Completing the square for LiH₅⁷⁺ as a pentagonal pyramid

Nuclei 1–5 (charge 1) are at height z = 0, 0.51 from the z axis, at azimuths 0°, 72°, …, 288°; nucleus 6 (charge 3) is at (0,0,0.6). They are held fixed. An electron in ℝ³, at distances r₁, …, r₆ from them, has H = −½Δ − 1/r₁ − … − 1/r₅ − 3/r₆ in atomic units. We bound its ground energy E from below by an inequality that holds point by point.

Bounds are rounded outwards (lower ones down, upper ones up). Gaps, and the percentages of them closed, come from the printed numbers.

For any real vector field F, ‖∇ψ + Fψ‖² ≥ 0 shows that E is at least the infimum of W = V + ½div F − ½|F|², V being H's potential. With unit vectors uᵢ pointing away from the nuclei, div uᵢ = 2/rᵢ. So F = u₁ + u₂ + u₃ + u₄ + u₅ + 3u₆ cancels V exactly, but reaches |F| = 8 far away and proves only E ≥ −32.

The point group C₅v makes the sites within {1–5} equivalent. The distances are
site | to 1 | to 2 | to 3 | to 4 | to 5 | to 6
1 | 0 | 0.5995 | 0.970 | 0.970 | 0.5995 | 0.787
6 | 0.787 | 0.787 | 0.787 | 0.787 | 0.787 | 0

Keep those cusps but let F = Σ fᵢuᵢ weaken with tᵢ = rᵢ/(rᵢ + 0.6). Then V + ½div F = Σ [(fᵢ − Zᵢ)/rᵢ + ½uᵢ·∇fᵢ], Zᵢ being the charges. Tuning the coefficients, and then searching among round ones nearby, gives
f₁ = 1 − 1.8t₁ − 3.6t₁² + 2.5t₁(t₂+t₅) − 0.6t₁(t₃+t₄) + 1.2t₁t₆,
f₆ = 3 − 2.2t₆ − 5t₆² + 1.2t₆(t₁+t₂+t₃+t₄+t₅),
and the others by symmetry. Far away every t is 1, so Σ fᵢ = 5×0.6 + 1.8 = 4.8 and W = −11.52. At some nearer points, in floating point, with W from the two rounded columns before it:
point | all tᵢ | all fᵢ | V + ½div F | ½F² | W
centroid | 0.46 0.46 0.46 0.46 0.46 0.45 | 0.46 0.46 0.46 0.46 0.46 2.23 | −9.928 | 1.601 | −11.529
midway 1–2 | 0.33 0.33 0.56 0.61 0.56 0.55 | 0.73 0.73 0.26 0.43 0.26 1.86 | −8.414 | 2.942 | −11.356
midway 1–6 | 0.40 0.49 0.57 0.57 0.49 0.40 | 0.61 0.35 0.29 0.29 0.35 2.54 | −9.116 | 2.103 | −11.219
midway 1–3 | 0.45 0.37 0.45 0.52 0.52 0.51 | 0.48 0.66 0.48 0.41 0.41 1.99 | −9.413 | 2.022 | −11.435
0.6 beyond 1, seen from the centroid | 0.50 0.64 0.72 0.72 0.64 0.69 | 0.78 0.33 0.39 0.39 0.33 1.79 | −3.500 | 7.275 | −10.775
At a nucleus W stays finite, but can depend on the direction of approach: −9.50 ± 1.27 at 1 and −9.04 ± 1.67 at 6. The lowest value that a search finds is −11.654, at the distances 0.67, 1.1, 1.1, 0.67, 0.18, 0.96 from the nuclei. Points prove nothing between them, so interval arithmetic covers space, up to symmetry, with about 70000 boxes, and proves W ≥ −11.66 in all of them and beyond. Hence E ≥ −11.66.

W is concave in the coefficients, so tuning them is a convex problem. The proved floors below come from unrounded coefficients, tuned with a penalty on their size and a margin far away to spare boxes; the last column is the optimum without those, on sample points and uncertified. If ten million boxes give no proof, the penalty is raised, and the table counts only the last try. Gaps are measured from the top of −11.2943 ≤ E ≤ −11.2876, which 18 Sturmian shells give in 2.8 s.
terms in fᵢ | coefficients | E ≥ | gap/(−E) | boxes | time | optimum
tᵢ | 2 | −16.6 | 47% | 1000 | 0.1 s | −16.5
up to tᵢ² | 4 | −14.4 | 28% | 4000 | 0.2 s | −14.2
up to tᵢ⁴ | 8 | −12.9 | 14% | 20000 | 0.3 s | −12.8
up to tᵢ², tᵢtⱼ | 8 | −11.66 | 3.3% | 80000 | 0.7 s | −11.62
up to tᵢ³, tᵢtⱼ | 10 | −11.44 | 1.4% | 200000 | 1.7 s | −11.43
up to tᵢ⁴, tᵢtⱼ, tᵢ²tⱼ, tᵢtⱼ² | 20 | −11.338 | 0.45% | 2000000 | 12 s | −11.336
Row 4's own tuning proved only −11.67, so it shows the floor of an earlier field in its family.

From the optimum −14.2, two more powers of tᵢ close 48% of the gap, and the products tᵢtⱼ instead close 89%. In the second row, 67% of the optimum's Lagrange multipliers sit within 0.03 of {1–5}, where W swings over −11.59 ± 2.65 with the direction. With the products that swing is ± 1.17. Leaving out one product and its symmetric partners lowers the optimum −11.62 to −13.03 for t₁t₆ (0.787 apart), but widens the fourth row's optimal gap by under a fifth for t₁t₂ (0.5995 apart) or t₁t₃ (0.970 apart).